Contact wells on a line

(a) A particle on the line has H = −d²/dx² − Σgᵢδ(x − xᵢ) (ħ²/2m = 1), with g = (1, 3, 1, −3, 2) at the points 0, 1, 2, 4, 6. Enclose the lowest energy E₀.
(b) As in (a), with g = (3, 3, 1, −3, 2).

Bounds are rounded outwards (lower ones down, upper ones up). Gaps and percentages come from the rounded numbers as printed.

(a) At fixed values v on the wells, the least ∫(ψ′² + κ²ψ²) is κv·Mv. A stretch of length L adds coth κL to M's diagonal at both ends and −1/sinh κL between them, and a half-line adds 1. So E₀ ≥ −κ² exactly when κM − diag g ≥ 0, and as no off-diagonal entry is positive it is enough that κ(Mv)ᵢ ≥ gᵢvᵢ for one positive v. Rational e^κ makes M rational.

κ = ln 8 gives (coth, 1/sinh) = (65/63, 16/63) for L = 1 and (4097/4095, 128/4095) for L = 2. With v = (1, 1, 1, 1, 1),
  (16/9) ln 8 ≥ 1, as (Mv)₁ = 128/63 − 16/63 = 16/9
  (14/9) ln 8 ≥ 3, as (Mv)₂ = −16/63 + 130/63 − 16/63 = 14/9
  (1022/585) ln 8 ≥ 1, as (Mv)₃ = −16/63 + 2774/1365 − 128/4095 = 1022/585
  (126/65) ln 8 ≥ −3, as (Mv)₄ = −128/4095 + 8194/4095 − 128/4095 = 126/65
  (128/65) ln 8 ≥ 2, as (Mv)₅ = −128/4095 + 8192/4095 = 128/65
so E₀ ≥ −ln²8 > −4.33.

κ = ln 5 gives (coth, 1/sinh) = (13/12, 5/12) for L = 1 and (313/312, 25/312) for L = 2. With v = (1, 3, 1, 1, 1),
  (5/6) ln 5 ≥ 1, as (Mv)₁ = 25/12 − 5/4 = 5/6
  (17/3) ln 5 ≥ 9, as (Mv)₂ = −5/12 + 13/2 − 5/12 = 17/3
  (59/78) ln 5 ≥ 1, as (Mv)₃ = −5/4 + 217/104 − 25/312 = 59/78
  (24/13) ln 5 ≥ −3, as (Mv)₄ = −25/312 + 313/156 − 25/312 = 24/13
  (25/13) ln 5 ≥ 2, as (Mv)₅ = −25/312 + 625/312 = 25/13
so E₀ ≥ −ln²5 > −2.60.

κ = ln(9/2) gives (coth, 1/sinh) = (85/77, 36/77) for L = 1 and (6577/6545, 648/6545) for L = 2. Then v = (1, 2, 1, 0, 0) has Mv = (90/77, 268/77, 7682/6545, −648/6545, 0), and κv·Mv = (90/77 + 536/77 + 7682/6545) ln(9/2) < 1 + 12 + 1 = Σgv². So E₀ ≤ −ln²(9/2) < −2.26.

So −2.60 ≤ E₀ ≤ −2.26, a gap of 14% of |E₀|. Numerically (uncertified) E₀ ≈ −2.443. On the same scale the lower bounds −4.33 and −2.60 miss it by 77% and 6.4%, and the upper by 7.5%.

(b) κ = ln 8 gives (coth, 1/sinh) = (65/63, 16/63) for L = 1 and (4097/4095, 128/4095) for L = 2. With v = (1, 1, 1, 1, 1),
  (16/9) ln 8 ≥ 3, as (Mv)₁ = 128/63 − 16/63 = 16/9
  (14/9) ln 8 ≥ 3, as (Mv)₂ = −16/63 + 130/63 − 16/63 = 14/9
  (1022/585) ln 8 ≥ 1, as (Mv)₃ = −16/63 + 2774/1365 − 128/4095 = 1022/585
  (126/65) ln 8 ≥ −3, as (Mv)₄ = −128/4095 + 8194/4095 − 128/4095 = 126/65
  (128/65) ln 8 ≥ 2, as (Mv)₅ = −128/4095 + 8192/4095 = 128/65
so E₀ ≥ −ln²8 > −4.325.

κ = ln 6 gives (coth, 1/sinh) = (37/35, 12/35) for L = 1 and (1297/1295, 72/1295) for L = 2. With v = (4, 4, 1, 1, 1),
  (48/7) ln 6 ≥ 12, as (Mv)₁ = 288/35 − 48/35 = 48/7
  (236/35) ln 6 ≥ 12, as (Mv)₂ = −48/35 + 296/35 − 12/35 = 236/35
  (818/1295) ln 6 ≥ 1, as (Mv)₃ = −48/35 + 2666/1295 − 72/1295 = 818/1295
  (70/37) ln 6 ≥ −3, as (Mv)₄ = −72/1295 + 2594/1295 − 72/1295 = 70/37
  (72/37) ln 6 ≥ 2, as (Mv)₅ = −72/1295 + 2592/1295 = 72/37
so E₀ ≥ −ln²6 > −3.211.

κ = ln(11/2) gives (coth, 1/sinh) = (125/117, 44/117) for L = 1 and (14657/14625, 968/14625) for L = 2. Then v = (1, 1, 0, 0, 0) has Mv = (22/13, 206/117, −44/117, 0, 0), and κv·Mv = (22/13 + 206/117) ln(11/2) < 3 + 3 = Σgv². So E₀ ≤ −ln²(11/2) < −2.906.

So −3.211 ≤ E₀ ≤ −2.906, a gap of 9.8% of |E₀|. Numerically (uncertified) E₀ ≈ −3.1256. On the same scale the lower bounds −4.325 and −3.211 miss it by 38% and 2.7%, and the upper by 7.0%.